Casimir bounds for Fe₁₂ as a 12-site fragment of the face-centred cubic lattice

All 12 sites are Fe³⁺ (s = 5/2). H = Σ J Sᵢ·Sⱼ over 17 bonds (model values, cm⁻¹):
J = 20 on 1–2, 3–5, 4–5, 8–9, 8–10, 11–12
J = 10 on 2–4, 2–5, 3–6, 5–6, 5–7, 6–7, 6–8, 7–8, 7–10, 8–11, 9–11
Bound E₀, the lowest of its 2.2×10⁹ energies, by splitting H into solvable pieces.

Bounds are rounded outwards (lower ones down, upper ones up). Gaps, the slack and its shares come from the printed numbers.

If H is a sum of pieces, E₀ is at least the sum of their lowest eigenvalues. S(A) sums the spins on the sites A, so S(A)² = Σ s(s+1) + 2Σ Sᵢ·Sⱼ. Two such spins of sizes a and b, coupled to c (written a ⊗ b → c), have S(A)·S(B) = [c(c+1) − a(a+1) − b(b+1)]/2. Images are under (1 12)(2 11)(3 10)(4 9)(5 8)(6 7).

Minimizing each bond, E₀ ≥ −6×20×(5/2)×(5/2 + 1) − 11×10×(5/2)×(5/2 + 1) = −2012.5. That would need S₅·S(2,3,4,6,7) = −5×8.75 = −43.75, below its minimum −33.75.

A star is a site with some of its neighbours. A linear program shares the couplings among stars:
  5 S₆·S(3,5,7,8) ≥ −5×(5/2)×(10 + 1) = −137.5; likewise S₇·S(5,6,8,10)
  10 S₂·S(1,4,5) ≥ −10×(5/2)×(15/2 + 1) = −212.5; likewise S₁₁·S(8,9,12)
  5 S₅·S(3,4,7) ≥ −5×(5/2)×(15/2 + 1) = −106.25; likewise S₈·S(6,9,10)
  15 S₅·S(3,4) ≥ −15×(5/2)×(5 + 1) = −225; likewise S₈·S(9,10)
  5 S₆·S(3,5) ≥ −5×(5/2)×(5 + 1) = −75; likewise S₇·S(8,10)
  10 S₁·S₂ ≥ −10×(5/2)×(5/2 + 1) = −87.5; likewise S₁₁·S₁₂
Pairs in several pieces get their full J: 2×10 = 20 on 1–2; 15 + 5 = 20 on 3–5, 4–5; 2×5 = 10 on 3–6, 5–6, 5–7, 6–7 (and pairs equivalent by symmetry). So E₀ ≥ −2×137.5 − 2×212.5 − 2×106.25 − 2×225 − 2×75 − 2×87.5 = −1687.5. No weights do better: ⟨Sᵢ·Sⱼ⟩ = −8.75 on 1–2, 3–6, 4–5, 7–10, 8–9, 11–12; −6.25 on 2–4, 2–5, 3–5, 5–6, 5–7, 6–7, 6–8, 7–8, 8–10, 8–11, 9–11 obeys all such inequalities at this energy. But it makes S(2,4,5)² = 26.25 + 2×(−2×6.25 − 8.75) = −16.25, below its minimum 0.75.

Adding triangles:
  10 S₅·S(3,4,7) ≥ −10×(5/2)×(15/2 + 1) = −212.5; likewise S₈·S(6,9,10)
  5 S(2,4,5)² ≥ 5×(1/2)×(3/2) = 3.75; likewise S(8,9,11)²
  5 S(3,5,6)² ≥ 5×(1/2)×(3/2) = 3.75; likewise S(7,8,10)²
  20 S₁·S₂ ≥ −20×(5/2)×(5/2 + 1) = −175; likewise S₁₁·S₁₂
  10 S₆·S₇ ≥ −10×(5/2)×(5/2 + 1) = −87.5
Pairs in several pieces get their full J: 2×10 = 20 on 3–5, 4–5 (and pairs equivalent by symmetry). Subtract the squares' s(s+1) terms, 60×8.75 = 525. So E₀ ≥ −2×212.5 + 2×3.75 + 2×3.75 − 2×175 − 87.5 − 525 = −1372.5. Bicliques such as S(3,7)·S(5,6) gain nothing.

S(A)², S(B)² and S(A)·S(B) commute, so mixed pieces are solvable too, bonded or not:
  −(37/20) S(2,4)·S(3,5,6,7) + (13/40) S(2,4)² + (63/40) S(3,5,6,7)² is least at 0 ⊗ 0 → 0: −(37/20)×0 + (13/40)×0 + (63/40)×0 = 0 [2 images]
  (87/20) S₅·S(2,3,4,6,7) + (37/40) S(2,3,4,6,7)² is least at 5/2 ⊗ 11/2 → 3: (87/20)×(−65/4) + (37/40)×(143/4) = −6019/160 [2 images]
  −(43/10) S(1,2)·S(4,5) + (221/40) S(1,2)² + (7/20) S(4,5)² is least at 0 ⊗ 0 → 0: −(43/10)×0 + (221/40)×0 + (7/20)×0 = 0 [2 images]
  (179/20) S₂·S(1,4,5) + (43/20) S(1,4,5)² is least at 5/2 ⊗ 9/2 → 2: (179/20)×(−55/4) + (43/20)×(99/4) = −1397/20 [2 images]
  (5/2) S₅·S(3,4,7) ≥ −(5/2)×(5/2)×(15/2 + 1) = −425/8; likewise S₈·S(6,9,10)
  (57/20) S₂·S(4,5) + (5/2) S(4,5)² is least at 5/2 ⊗ 1 → 3/2: (57/20)×(−7/2) + (5/2)×2 = −199/40 [2 images]
  5 S₃·S(5,6) + (5/4) S(5,6)² is least at 5/2 ⊗ 5 → 5/2: 5×(−15) + (5/4)×30 = −75/2 [2 images]
  5 S₅·S(3,4) ≥ −5×(5/2)×(5 + 1) = −75; likewise S₈·S(9,10)
  −5 S₃·S₇ ≥ −5×(5/2)×(5/2) = −125/4; likewise S₆·S₁₀
Pairs in several pieces get their full J: 221/20 + 179/20 = 20 on 1–2; 43/10 − 43/10 = 0 on 1–4, 1–5; 37/20 − 37/20 = 0 on 2–3, 2–6, 2–7, 3–4, 4–6, 4–7; 179/20 + 57/20 + 37/20 + 13/20 − 43/10 = 10 on 2–4; 179/20 + 87/20 + 57/20 − 37/20 − 43/10 = 10 on 2–5; 2×5 + 87/20 + 63/20 + 5/2 = 20 on 3–5; 5 + 63/20 + 37/20 = 10 on 3–6; 63/20 + 37/20 − 5 = 0 on 3–7; 2×5 + 87/20 + 43/10 + 5/2 + 7/10 − 37/20 = 20 on 4–5; 87/20 + 63/20 + 5/2 = 10 on 5–6, 5–7; 2×63/20 + 2×37/20 = 10 on 6–7 (and pairs equivalent by symmetry). Subtract the squares' s(s+1) terms, (1491/20)×(35/4) = 10437/16. So E₀ ≥ −2×6019/160 − 2×1397/20 − 2×425/8 − 2×199/40 − 2×75/2 − 2×75 − 2×125/4 − 10437/16 = −25419/20.

Any state's mean energy bounds E₀ from above. A collinear state with 2, 3, 4, 7, 8, 11 down frustrates 2–4, 5–6, 7–8, 8–11 and gives −6×125 − 7×62.5 + 4×62.5 = −937.5. In a coupled state Sᵢ acts as gᵢS(A) (projection theorem), with g = 1 at first. Joining A to B adds the energy K times the product S(A)·S(B), where K = Σ J gᵢgⱼ over the bonds between them:
  Align S(3,4,7) to 15/2: g = 1/3.
  Align S(6,9,10) to 15/2: g = 1/3.
  S₁ with S₂, 5/2 ⊗ 5/2 → 0: product (0 − 8.75 − 8.75)/2 = −8.75, K = 20, energy −175.
  S₁₁ with S₁₂, 5/2 ⊗ 5/2 → 0: product (0 − 8.75 − 8.75)/2 = −8.75, K = 20, energy −175.
  S(3,4,7) with S₅, 15/2 ⊗ 5/2 → 5: product (30 − 63.75 − 8.75)/2 = −21.25, K = 2×20×(1/3) + 10×(1/3) = 50/3, energy −2125/6; g scales by (63.75 − 21.25)/30 = 17/12 and −5/12.
  S(3,4,5,7) with S₈, 5 ⊗ 5/2 → 15/2: product (63.75 − 30 − 8.75)/2 = 12.5, K = 10×(17/36) = 85/18, energy 2125/36; g scales by (30 + 12.5)/63.75 = 2/3 and 1/3.
  S(3,4,5,7,8) with S(6,9,10), 15/2 ⊗ 15/2 → 0: product (0 − 63.75 − 63.75)/2 = −63.75, K = 3×10×(17/54)×(1/3) + 10×(−5/18)×(1/3) + 10×(1/3)×(1/3) + 2×20×(1/3)×(1/3) = 70/9, energy −2975/6.
So E₀ ≤ −2×175 − 2125/6 + 2125/36 − 2975/6 = −41075/36, with S = 0.

method | certified E₀ | relative gap to −1179.1
17 bonds | ≥ −2012.5 | 71%
+ 86 stars | ≥ −1687.5 | 43%
+ 6 triangles | ≥ −1372.5 | 16%
+ 3 bicliques | ≥ −1372.5 | 16%
18 pieces as above | ≥ −1271.0 | 7.8%
best mixed pieces found on pairs, ≤ 6 connected sites, stars or bicliques (0.4 s) | ≥ −1269.4 | 7.7%
SDP, ⟨O†O⟩ ≥ 0 for O linear in the spins (36 moments, <0.1 s) | ≥ −1356.3 | 15%
SDP, O quadratic (1167 moments, 1 s) | ≥ −1187.8 | 0.74%
collinear | ≤ −937.5 | 20%
coupled | ≤ −1140.9 | 3.2%
matrix-product state (80 multiplets kept, S = 0, 2 s) | ≤ −1179.1 | 0

Uncertified ⟨Sᵢ·Sⱼ⟩, averaged over images, in the matrix-product state (coupled state in brackets): −8.53 (−8.75) on 1–2, −2.78 (0.00) on 2–4, 0.39 (0.00) on 2–5, −7.17 (−7.08) on 3–5, −6.86 (−6.69) on 3–6, −7.03 (−7.08) on 4–5, 5.50 (5.90) on 5–6, −6.13 (−7.08) on 5–7, −7.24 (−6.69) on 6–7. The last split's slack, −1179.1 + 1270.95 = 91.85, divides among its pieces by how far their means in that state (from unrounded correlations) exceed their minima:
piece | mean | minimum | share with images
−1.85 S(2,4)·S(3,5,6,7) + 0.325 S(2,4)² + 1.575 S(3,5,6,7)² | 11 | 0 | 24%
8.95 S₂·S(1,4,5) + 2.15 S(1,4,5)² | −62.2 | −69.85 | 17%
2.85 S₂·S(4,5) + 2.5 S(4,5)² | 1.8 | −4.975 | 15%
4.35 S₅·S(2,3,4,6,7) + 0.925 S(2,3,4,6,7)² | −31.9 | −6019/160 | 12%
−4.3 S(1,2)·S(4,5) + 5.525 S(1,2)² + 0.35 S(4,5)² | 4.5 | 0 | 10%
5 S₅·S(3,4) | −71.0 | −75 | 9%
5 S₃·S(5,6) + 1.25 S(5,6)² | −34.5 | −37.5 | 7%
2.5 S₅·S(3,4,7) | −50.8 | −53.125 | 5%
−5 S₃·S₇ | −30.37 | −31.25 | 2%
Rounding makes the shares total 101%.